Relaxation rate of a birth–death process with stimulated and spontaneous emission

A count n = 0, 1, 2, … rises by one at rate b(n) = (n + 1) (stimulated and spontaneous emission) and falls by one at rate d(n) = 0.25n(n − 1) + 6 min(n, 1) (pairwise competition + service). Bound the generator's gap Δ, with no cut-off on n.

Bounds are rounded outwards (lower ones down, upper ones up), and the constant B in Hardy's inequality is rounded up. Percentages come from the printed bounds.

For any observable f, the differences f(n+1) − f(n) decay under a tridiagonal matrix whose row n is −d(n), a(n) = b(n) + d(n+1), −b(n+1). Constants drop out, so its lowest level is Δ. A positive trial vector with successive ratios v(n) gives Chen's Barta-type bound Δ ≥ inf κ(n), κ = a(n) − d(n)/v(n−1) − b(n+1)v(n).
With v = 1, κ = 0.5n − 1 for n ≥ 1, and runs 5, −0.5, 0, 0.5, 1, 1.5, …. Its least value is at n = 1, and gives no bound.
With v = 7/5, κ = (5n² + 2n − 6)/70 for n ≥ 1, and runs 4.2, 1/70, 9/35, 9/14, 41/35, 129/70, …. Its least value is at n = 1, so Δ ≥ 1/70.

From π(n+1)/π(n) = b(n)/d(n+1), the equilibrium π runs 0.80, 0.13, 0.041, 0.016, 0.0073, 0.0033, …, with median 0. Hardy's inequality gives Δ ≥ 1/(4B), where B is the largest product of a tail's probability and the resistance Σ1/(πb) between it and the median. From the unrounded π, the largest is 0.02940 × 13.18 for n ≥ 3. So Δ ≥ 1/(4 × 0.388) ≥ 0.644.

To force κ ≥ x, take p(n) = b(n+1)v(n) from the pivots p(n) = a(n) − x − b(n)d(n)/p(n−1):
n | b | d | a | p at x = 1.57, rounded down | at 1.58, up
0 | 1 | 0 | 7 | 5.43 | 5.42
1 | 2 | 6 | 8.5 | 4.72 | 4.706
2 | 3 | 6.5 | 10.5 | 4.798 | 4.777
3 | 4 | 7.5 | 13 | 5.177 | 5.14
4 | 5 | 9 | 16 | 5.737 | 5.666
5 | 6 | 11 | 19.5 | 6.425 | 6.272
6 | 7 | 13.5 | 23.5 | 7.221 | 6.854
7 | 8 | 16.5 | 28 | 8.149 | 7.162
8 | 9 | 20 | 33 | 9.341 | 6.288
9 | 10 | 24 | 38.5 | 11.23 | −1.247
10 | 11 | 28.5 | 44.5 | – | –
As p(9) ≥ b(10), continue with v = 1. Then κ(10 + j) − 1.57 ≥ 0.5j + 2.43 ≥ 0, so Δ ≥ 1.57. The pivot −1.247 shows that a finite block has a level at or below 1.58, so Δ ≤ 1.58.

The same two tests, with x optimized:
pivots kept | tail v | Δ ≥ | Δ ≤ | width over the best upper bound | seconds
2 | 9/7 | 0.301 | 4.21 | 249% | 0.02
4 | 11/9 | 1.30 | 2.32 | 65% | 0.01
6 | 1 | 1.531 | 1.78 | 16% | 0.02
9 | 1 | 1.5677 | 1.591 | 1.5% | 0.02
11 | 1 | 1.57182 | 1.5747 | 0.18% | 0.02
13 | 1 | 1.57228 | 1.57255 | 0.017% | 0.02
15 | 1 | 1.57232 | 1.57235 | 0.0019% | 0.02

So 1.57232 ≤ Δ ≤ 1.57235, a width of 0.0019% of the upper bound. Hardy reaches 41% of that bound, and v = 7/5 reaches 0.91%. The test function n has ⟨b⟩/Var n ≈ 1.326/0.6483, about 1.30 times that bound (uncertified).